Orientation of AuCN in 15 kV/cm and 30 GW/cm²

Treat AuCN as a rigid linear rotor with B = 3.189 GHz. A static field of 15 kV/cm acts on its dipole of 5.9 D, and a nonresonant laser of 30 GW/cm², polarized along that field, acts on its polarizability anisotropy of 4.5 Å³ (B3LYP/def2-TZVPPD). The coupling is 0.5034 GHz per D·kV/cm and 0.3163 GHz per Å³·GW/cm². In units of B, rounded, with constants dropped and nuclear spin ignored,

H = J² − 14 cos θ − 13.4 cos²θ,

where θ is the angle between axis and field. The angular momentum J has projection M = 0 on the field. Bound the lowest energy E in this sector, and its ⟨cos θ⟩. All claims are about this model, not about experiment.

Bounds, including derived ones and the tabulated min U and max U, are rounded outwards (lower ones down, upper ones up). Slacks come from the printed numbers.

Put c = cos θ and write the state's θ dependence as f(c). Then H takes f to −(1 − c²)f″ + 2cf′ + (−14c − 13.4c²)f. Dropping the derivatives gives E ≥ −27.40, from c = 1. The field-free state f = 1 has ⟨c⟩ = 0 and ⟨c²⟩ = 1/3, so E ≤ −4.46.

For f = exp(∫W dc) the local energy is

U = −14c − 13.4c² + 2cW − (1 − c²)(W′ + W²),

and Barta's inequalities put E between its least and greatest values on [−1, 1]. The least is concave in W, so finding a good polynomial W is a convex problem.

W = 4.09 gives U = −16.7281 − 5.82c + 3.3281c², with minimum −19.2725 at c = 0.87.

W = 4.2932 − 0.208c gives U ≈ −18.223566 − 3.627629c + 4.364302c² − 1.785971c³ + 0.043264c⁴, with minima −19.22940 at c = 0.78 and −19.22960 at c = 1.

W = 4.39687 − 0.423c + 0.1141c² gives U ≈ −18.9094658 − 1.714708c + 3.4811711c² − 3.1668234c³ + 1.1692759c⁴ − 0.0965286c⁵ + 0.0130188c⁶, with minima −19.224494 at c = 0.62 and −19.224593 at c = 0.94.

In the table, Ritz's upper bound uses a polynomial f of one degree more than W. Degree 25 gives E ≤ −19.22384652, which is 14.8 below the field-free state's energy. Slack is the distance from min U up to that bound, relative to 14.8. The moments are those of the dual optimum, an uncertified distribution on the lowest points of U.

degree of W | min U | slack | max U | Ritz | ⟨c⟩ | ⟨c²⟩ | time
0 | −19.273 | 0.33% | −7 | −13.3 | 0.885 | 0.783 | 30 ms
1 | −19.2296 | 0.039% | −8 | −17.3 | 0.880 | 0.787 | 50 ms
2 | −19.22460 | 0.0051% | −9.2 | −18.76 | 0.879 | 0.788 | 70 ms
3 | −19.22399 | 0.00097% | −10.0 | −19.140 | 0.879 | 0.788 | 100 ms
5 | −19.2238548 | 5.6×10⁻⁵% | −11.6 | −19.22286 | 0.879 | 0.788 | 200 ms

The state of degree 25 has ⟨c⟩ = 0.879 and ⟨c²⟩ = 0.788. Altogether −19.2238548 ≤ E ≤ −19.22384652, or about −61.30 GHz for AuCN. Barta's lower bound is closer than Ritz's upper one in every row. The constant W = 14/2 would make U flat, and the bound exact, if the cos²θ coupling were W² ≈ 49.0 in place of 13.4.

E is concave in the coupling x = 14 of cos θ, with slope −⟨cos θ⟩. Lower bounds on either side (each from its own W), with the Ritz bound at x (rounded up), therefore enclose the slope. W of degree 0 gives E ≥ −16.63 at x = 11 and E ≥ −21.94 at 17, so (−16.63 + 19.22)/3 ≤ ⟨cos θ⟩ ≤ (−19.22 + 21.94)/3, or 0.863 ≤ ⟨cos θ⟩ ≤ 0.907. W of degree 1 gives E ≥ −16.599 at x = 11 and E ≥ −21.878 at 17, so (−16.599 + 19.223)/3 ≤ ⟨cos θ⟩ ≤ (−19.223 + 21.878)/3, or 0.874 ≤ ⟨cos θ⟩ ≤ 0.885. W of degree 5 gives E ≥ −19.135924 at x = 13.9 and E ≥ −19.311806 at 14.1, so (−19.135924 + 19.223846)/0.1 ≤ ⟨cos θ⟩ ≤ (−19.223846 + 19.311806)/0.1, or 0.87922 ≤ ⟨cos θ⟩ ≤ 0.87960. The mean dipole of AuCN along the field is between 5.1873 and 5.1897 D.

Gaps and ratios use the printed bounds unless stated. Intermediate decimals and uncertified values are each rounded from full precision. The final lower bound is the table's at degree 5.